²⁰⁴Pb in the i13/2–p3/2–f5/2–p1/2 shell model with pairing and quadrupole forces

²⁰⁴Pb is modelled as 22 neutrons outside an inert ¹⁸²Pb core, in the finite basis of the orbits 0i13/2, 2p3/2, 1f5/2 and 2p1/2 at ε = 0, 0.7, 1 and 1.6 MeV. They interact only through pairing of time-reversed states, with G = 0.12 MeV (so that a J = 0 pair in one orbit gains (j + ½)G), and the force −0.012 MeV·(r₁r₂/b²)² P₂(cos θ₁₂) between distinct nucleons, for oscillator orbitals of length b. Bound the ground-state energy E, the lowest of 1,004 levels.

Bounds are rounded outwards (lower ones down, upper ones up). Gaps come from the printed numbers.

Some diagonal elements of the interaction V, in MeV:
p3/2–p3/2, J = 0, 2: −0.34, 0.06
p3/2–f5/2, J = 1…4: −0.07, −0.005, 0.08, −0.02
p3/2–p1/2, J = 1, 2: 0.10, 0.02
f5/2–f5/2, J = 0, 2, 4: −0.48, −0.01, 0.06
f5/2–p1/2, J = 2, 3: −0.02, 0.09
p1/2–p1/2, J = 0: −0.12
Between J = 0 pairs in i13/2, p3/2, f5/2, p1/2, V ≈ [−1.01, −0.45, −0.55, −0.32; −0.45, −0.34, −0.32, −0.31; −0.55, −0.32, −0.48, −0.36; −0.32, −0.31, −0.36, −0.12].

Average over all determinants of (i13/2)¹⁴ (p3/2)⁴ (f5/2)⁴. Pair counts times means of the unrounded V are 91·0.00355 for i13/2–i13/2, 6·(−0.00620) for p3/2–p3/2, 16·0.00617 for p3/2–f5/2 and 6·(−0.00082) for f5/2–f5/2, with a mean of 0 for the other 112 pairs. With Σε = 6.8, this centroid gives E ≤ 7.18.

H is the sum over 231 pairs of V + (ε₁ + ε₂)/21, whose lowest eigenvalues are at least −1.732 (J = 0⁺), −0.177 (J = 0⁺), −0.137 (J = 2⁺) and −0.098 (J = 2⁺). So E ≥ 231·(−1.732) ≥ −400.10.

Minimizing ⟨H⟩ over two-body density matrices that obey necessary conditions gives a lower bound. Coupled to good angular momentum, the matrix has 67 entries. D, Q and G require ⟨O†O⟩ ≥ 0 for O = aa, a†a† and a†a, and T1 and T2 require ⟨O†O + OO†⟩ ≥ 0 for a†a†a† and a†a†a, in blocks labelled by the rank and parity of O. Where a row's optimum clearly violates a block not yet imposed, one is named.
conditions | blocks, largest size | E ≥ | gap | violated eigenvalue | time
D | 15, 6 | −399.9237 | 33789% | G(1⁺): −19 | 20 ms
DQ | 30, 6 | −0.6671 | 553% | G(1⁺): −1.1 | 30 ms
DG | 35, 9 | 5.2463 | 61% | Q(2⁺): −0.33 | 50 ms
DQG | 50, 9 | 5.9363 | 3.5% | T2(5/2⁻): −0.031 | 60 ms
+T1 | 80, 16 | 5.9363 | 3.5% | T2(5/2⁻): −0.031 | 0.2 s
+T2 | 115, 50 | 5.9697 | 0.75% | – | 0.9 s
From above, Hartree–Fock (0.1 s) gives 7.0086, seniority 0 (9 states, 4 ms) gives 5.9887 and diagonalization in the better parity sector (534 states, 0.1 s) gives 5.9787. So 5.9697 ≤ E ≤ 5.9787 MeV, with the lower bound from the +T2 row, whose own certificate isn't printed. Gaps to that upper bound are shares of 1.2013 MeV, the trial state's gain below the centroid.

In the trial state, the DQG certificate's squares make up its gap of 0.0424 MeV (Q 58%, G 42%). Of its 20 G blocks, these matter most. Listed, from unrounded values, are the lowest eigenvalue at the DQ optimum, the MeV lost if the block is dropped, its squares' value in the trial state, and the main transitions in its leading square.
block | eigenvalue | loss | value | transitions
(1⁺) | −1.14 | 0.70 | 0.004 | 90% i13/2→i13/2, 6% f5/2→f5/2
(3⁺) | −0.64 | 0.037 | 0.002 | 99% i13/2→i13/2

The orbits' occupations (uncertified), and the number of pairs in the fullest J = 0 state, with I the total spin:
optimum | i13/2 | p3/2 | f5/2 | p1/2 | pairs | ⟨I²⟩
DQ | 12.97 | 3.36 | 4.81 | 0.86 | 6.49 | −127.8
DQG | 13.61 | 3.59 | 4.39 | 0.41 | 1.92 | 0.0
+T1 | 13.61 | 3.59 | 4.39 | 0.41 | 1.92 | 0.0
+T2 | 13.63 | 3.56 | 4.45 | 0.37 | 1.91 | 0.04
Hartree–Fock | 14.00 | 4.00 | 3.99 | 0.01 | 1.00 | 5.1
seniority 0 | 13.64 | 3.56 | 4.44 | 0.35 | 1.90 | 0
diagonalization | 13.63 | 3.56 | 4.45 | 0.36 | 1.91 | 0

Neighbouring nuclei, with the same H, have these two lower bounds and upper bound:
nucleus | DQG | +T2 | E ≤
²⁰²Pb | 3.27 | 3.40 | 3.44
²⁰³Pb | 4.55 | 4.63 | 5.29
²⁰⁴Pb | 5.93 | 5.96 | 5.98
²⁰⁵Pb | 7.43 | 7.43 | 8.00
²⁰⁶Pb | 8.96 | 8.96 | 8.97
Removing a neutron from ²⁰⁴Pb changes E by −1.35 to −0.67 MeV. E(²⁰³Pb) + E(²⁰⁵Pb) − 2E(²⁰⁴Pb) is between 0.10 and 1.37, so ²⁰⁴Pb lies below its neighbours' mean.